Contact forces on a line: energy bounds for AAAABB with masses 1 : 3

Particles on a continuous line, at zero total momentum, have H = Σpᵢ²/2mᵢ − Σgᵢⱼ δ(xᵢ − xⱼ), with ħ = 1, masses m_A = 1 and m_B = 3, and couplings g_AA = −1, g_AB = 4 and g_BB = 1. Like particles are bosons. Bound the bottom E of the spectrum of AAAABB, and test its stability.

Bounds given as decimals are rounded outwards (lower ones down, upper ones up), and decimal values of ε down. Percentages come from the printed numbers.

Pairs. If the kinetic energy is shared out as Σaᵢⱼpᵢⱼ², with pᵢⱼ conjugate to xᵢ − xⱼ, each attractive pair contributes at least −g²/4a. With μ the reduced mass, the naive a = 1/(10μ) drops the pairs' overall motion, and Hall and Post's a = (mᵢ + mⱼ)/(2μΣm) does not. Their optimized version also mixes spectators' momenta into each pᵢⱼ (particles are numbered alphabetically). Percentages are gaps to the best upper bound, relative to its size.
The attractive pairs AB and BB get a = (2/15, 1/15) and E ≥ 8 × (−30) − 15/4 = −975/4 (322%), or a = (4/15, 1/5) and E ≥ 8 × (−15) − 5/4 = −485/4 (110%). With p₁₅ = (p₁ − p₅)/2 − (59/198)(p₂ + p₃ + p₄) − (7/33)p₆ and p₅₆ = (p₅ − p₆)/2, the shares can be a = (0.3925, 0.07309), rounded down, and E ≥ −84.95 (47%).

Orderings. Cut space into the orderings of the particles, and split each contact's g into shares y and y′ for the two orderings that meet there. In one ordering, give the particles numbers u that step up by y from left to right. Completing the squares |∂ᵢΨ + 2mᵢuᵢΨ|², with Σmu shifted to 0, absorbs those shares and leaves the energy ε = −2[Σmu² − (Σmu)²/Σm], so E ≥ min ε. One choice is y = g/2. Another is Barta's, 2mᵢuᵢ = −∂ᵢ ln ψ for ψ = exp(−Σκᵢⱼ|xᵢ − xⱼ|) with κ = μg, and then ε is ψ's local energy. Mirror images are counted together.
Here κ = −1/2 (AA), 3 (AB) and 3/2 (BB).
ordering | ε for y = g/2 | 2mu from ψ | its ε
AAAABB | −281/20 | −9/2, −11/2, −13/2, −15/2, 21/2, 27/2 | −493/4
AAABAB | −2009/20 | −9/2, −11/2, −13/2, 9/2, −3/2, 27/2 | −325/4
AAABBA | −569/20 | −9/2, −11/2, −13/2, 9/2, 15/2, 9/2 | −277/4
AABAAB | −1529/20 | −9/2, −11/2, −3/2, −1/2, −3/2, 27/2 | −229/4
AABABA | −2681/20 | −9/2, −11/2, −3/2, −1/2, 15/2, 9/2 | −181/4
AABBAA | −133/4 | −9/2, −11/2, −3/2, 3/2, 11/2, 9/2 | −205/4
ABAAAB | −1001/20 | −9/2, −15/2, 1/2, −1/2, −3/2, 27/2 | −205/4
ABAABA | −373/4 | −9/2, −15/2, 1/2, −1/2, 15/2, 9/2 | −157/4
BAAAAB | −85/4 | −27/2, 3/2, 1/2, −1/2, −3/2, 27/2 | −253/4
Halving is limited by AABABA, where u = (0, −1/2, 3/2, 7/2, 11/2, 15/2) and E ≥ −2[665/4 − (63/2)²/10] = −2681/20 (132%). Barta's choice is limited by AAAABB, and gives E ≥ −493/4 (113%).

Best shares. Maximizing min ε, with y + y′ ≥ g at each contact, is a convex problem, whose solution is rounded here. The last column compares its multipliers with the orderings' probabilities in the best one-term trial state, each rounded so that they add up to 1.
ordering | y | ε | probability
AAAABB | −0.5, −0.5, −0.5, 3.91, 0.5 | −59.07 | 0.080 / 0.047
AAABAB | −0.5, −0.5, 2.82, 0.09, 1.98 | −58.94 | 0.099 / 0.075
AAABBA | −0.5, −0.5, 3.32, 0.5, 2.02 | −58.98 | 0.215 / 0.200
AABAAB | −0.5, 1.9, 1.18, −0.5, 2.38 | −59.05 | 0.094 / 0.093
AABABA | −0.5, 2.25, 0.68, 1.31, 1.62 | −59.17 | 0.216 / 0.246
AABBAA | −0.5, 2.69, 0.5, 2.69, −0.5 | −59.14 | 0.142 / 0.160
ABAAAB | 1.08, 2.1, −0.5, −0.5, 2.68 | −59.07 | 0.064 / 0.071
ABAABA | 1.32, 1.75, −0.5, 1.75, 1.32 | −59.06 | 0.077 / 0.095
BAAAAB | 2.92, −0.5, −0.5, −0.5, 2.92 | −59.01 | 0.013 / 0.013
So E ≥ −59.17, and with six decimals in y, E ≥ −59.07 (2.3%, 0.08 s).

Upper bounds. The state exp(−Σ c × gap between neighbours) is continuous if each rate c depends only on the two groups that the gap separates, and an ordering then has weight Π1/c, as does its mirror image.
Barta's ψ has c = 9/2 (A|AAABB), 27/2 (B|AAAAB), 10 (AA|AABB), 12 (AB|AAAB), 24 (BB|AAAA), 33/2 (AAA|ABB) and 23/2 (AAB|AAB), and the weighted mean of its ε gives E ≤ −56.47. Rates (4.9, 13, 10, 13, 21, 16, 13) give −57.33, and a sum of six such terms gives −57.75 (4.5 s).

Result. The same method bounds the fragments, whose energies are the break-up thresholds. For the whole cluster, −59.07 ≤ E ≤ −57.75. The thresholds obey E(AAABB) ≥ −46.51, E(AABB) + E(AA) ≥ −32.37, E(AAB) + E(AAB) ≥ −21.72 and E(AAAB) + E(AB) ≥ −20.70, and the rest are no lower than the last, so AAAABB is stable by at least 11.